Two-dimensional H₂⁺ at a bond length of 15, odd in x: finding a lower bound with a short, complete proof

An electron moves in the xz plane around two fixed nuclei on the z axis: A, of charge 1, at z = −7.5, and B, of charge 1, at z = 7.5. Its distances are a from A and b from B. E is the lowest level that is odd in x. In atomic units, without the constant Coulomb energy between A and B,
  H = −∇²/2 + V, with V = −1/a − 1/b.
A large variational calculation gives E ≈ −0.289144 (computed), and the continuum for this symmetry starts at 0. The task is to prove a lower bound without a basis set.

Use the elliptic coordinates λ = (a + b)/15 and μ = (a − b)/15, and let p = λ² − μ², so that λ ≥ 1, −1 ≤ μ ≤ 1 and V = −4λ/(15p). The lowest state is unique and has no nodes beyond those that its symmetry forces, so it is χ times a function of λ and μ that is even in μ, where χ = x. As ∇²χ = 0, ∇²(χf) = χΔf, where Δf = ∇²f + 2∇χ·∇f/χ. Then
  |∇λ|² = 4(λ² − 1)/(225p), |∇μ|² = 4(1 − μ²)/(225p), ∇λ·∇μ = 0, Δλ = 4λ/(75p), Δμ = −4μ/(75p).

The local energy of φ = χ exp(−S) is
  W = Hφ/φ = V + ΔS/2 − |∇S|²/2.
For any state ψ of this form, integration by parts gives ⟨ψ|H − W|ψ⟩ = ∫|∇ψ − ψ∇φ/φ|²/2 ≥ 0, so E ≥ inf W (Barta's inequality). Here S must be finite inside the region. It may have cusps, but no kink across a line, which would add a delta function to W. To be checked by hand, the proof must be short, so allow at most 25 terms in the numerator of W minus a constant, as one fraction in λ and μ. Limits are for ε → 0⁺. Proved bounds are rounded outwards.

A beam search adds simple terms to S one at a time, within that limit, with constants sized from the variational calculation. At each step it keeps up to three forms of S, judged by their gap to the computed E and the length of the numerator, and in all it tries about 150. The steps below retrace the start of the winning form, and show in hindsight that all but the last fall short of the final bound. Each new term is compared with others that are picked afterwards, from those that do clearly worse, or from the best few of those that are too long for the search.

Start with S = αλ, for which
  W = −2α²(λ² − 1)/(225p) + 2(α − 10)λ/(75p).
A search over simple configurations finds a few that bound inf W from above.
  At λ = 1 + ε, μ = 1 (at B), εW tends to C₁ = α/75 − 2/15, which must not be negative.
  At λ = 1.2, μ = 1 (on the axis, 1.5 from B), W is W₁ = −2α²/225 + 4α/55 − 8/11.
So inf W ≤ W₁ + 4C₁ = −2α²/225 + 104α/825 − 208/165 = −7384/9075 − 2(11α − 78)²/27225. Whatever the coefficients, that is at most −0.81.

Some candidates for a term βf, with all the coefficients optimized (computed):
  f | terms in the numerator | best β | inf W
  μ² | 5 | −2.6 | −0.31
  μ⁴/λ² | 12 | −2.0 | −0.37
Another candidate within the limit, ln(1 + μ²), does better at this step. But the winning form has f = μ², for which Δf = 8(1 − 4μ²)/(225p), so that S = αλ + βμ².
The winning form has two more terms, ln(0.3 + μ²) and ln(0.5 + λ), which raise inf W to about −0.28959 (computed). But no short proof is found beyond this step, so stop here.
This step's optimum has α ≈ 5.36 and β ≈ −2.63. To leave room to round the coefficients, aim for E ≥ −0.312.

Round the coefficients to fractions one at a time, optimizing the rest again. Repeat with larger denominators, and keep the shortest proof found. With S = 16λ/3 − 8μ²/3,
  p(V + 0.312) = 39λ²/125 − 4λ/15 − 39μ²/125
  pΔS/2 = 32λ/225 + 128μ²/675 − 32/675
  p|∇S|²/2 = 512(λ² − 1)/2025 + 512μ²(1 − μ²)/2025
The variables separate, as p(W + 0.312) = F + G with
  F = 512/2025 − 28λ/225 + 599λ²/10125
  G = −32/675 − 3799μ²/10125 + 512μ⁴/2025
Numerically, F is lowest near λ = 1.05, at 0.18740, and G near μ = 0.86, at −0.18661. As p > 0, it is enough to prove F ≥ 0.187 and G ≥ −0.187.
Clearing the denominators of F,
  N = 81000(F − 0.187) = 5333 − 10080λ + 4792λ²
Put λ = 1 + v, with v ≥ 0. Then
  N = 45 − 496v + 4792v²
Rounding each coefficient down gives N ≥ 20Q, where
  Q = 2 − 25v + 200v²
    Its terms come closest to cancelling near v = 0.1, so try simple squares, including some that are small there, and choose among them by linear programming:
    = 2(1 − 8v)² + 7v + 72v²
Clearing the denominators of G,
  M = 81000(0.187 + G) = 11307 − 30392μ² + 20480μ⁴
Using the symmetry, take 0 ≤ μ ≤ 1. Then
  M = 11307 − 30392μ² + 20480μ⁴
    Its terms come closest to cancelling near μ² = 0.74, so try simple squares, including some that are small there, and choose among them by linear programming:
    = 1157(3 − 4μ²)² + 656(2 − 3μ²)²/3 + 58/3
In the final forms, every term is a product of squares and of factors that are nonnegative in the allowed ranges, so W ≥ −0.312 everywhere, and E ≥ −0.312.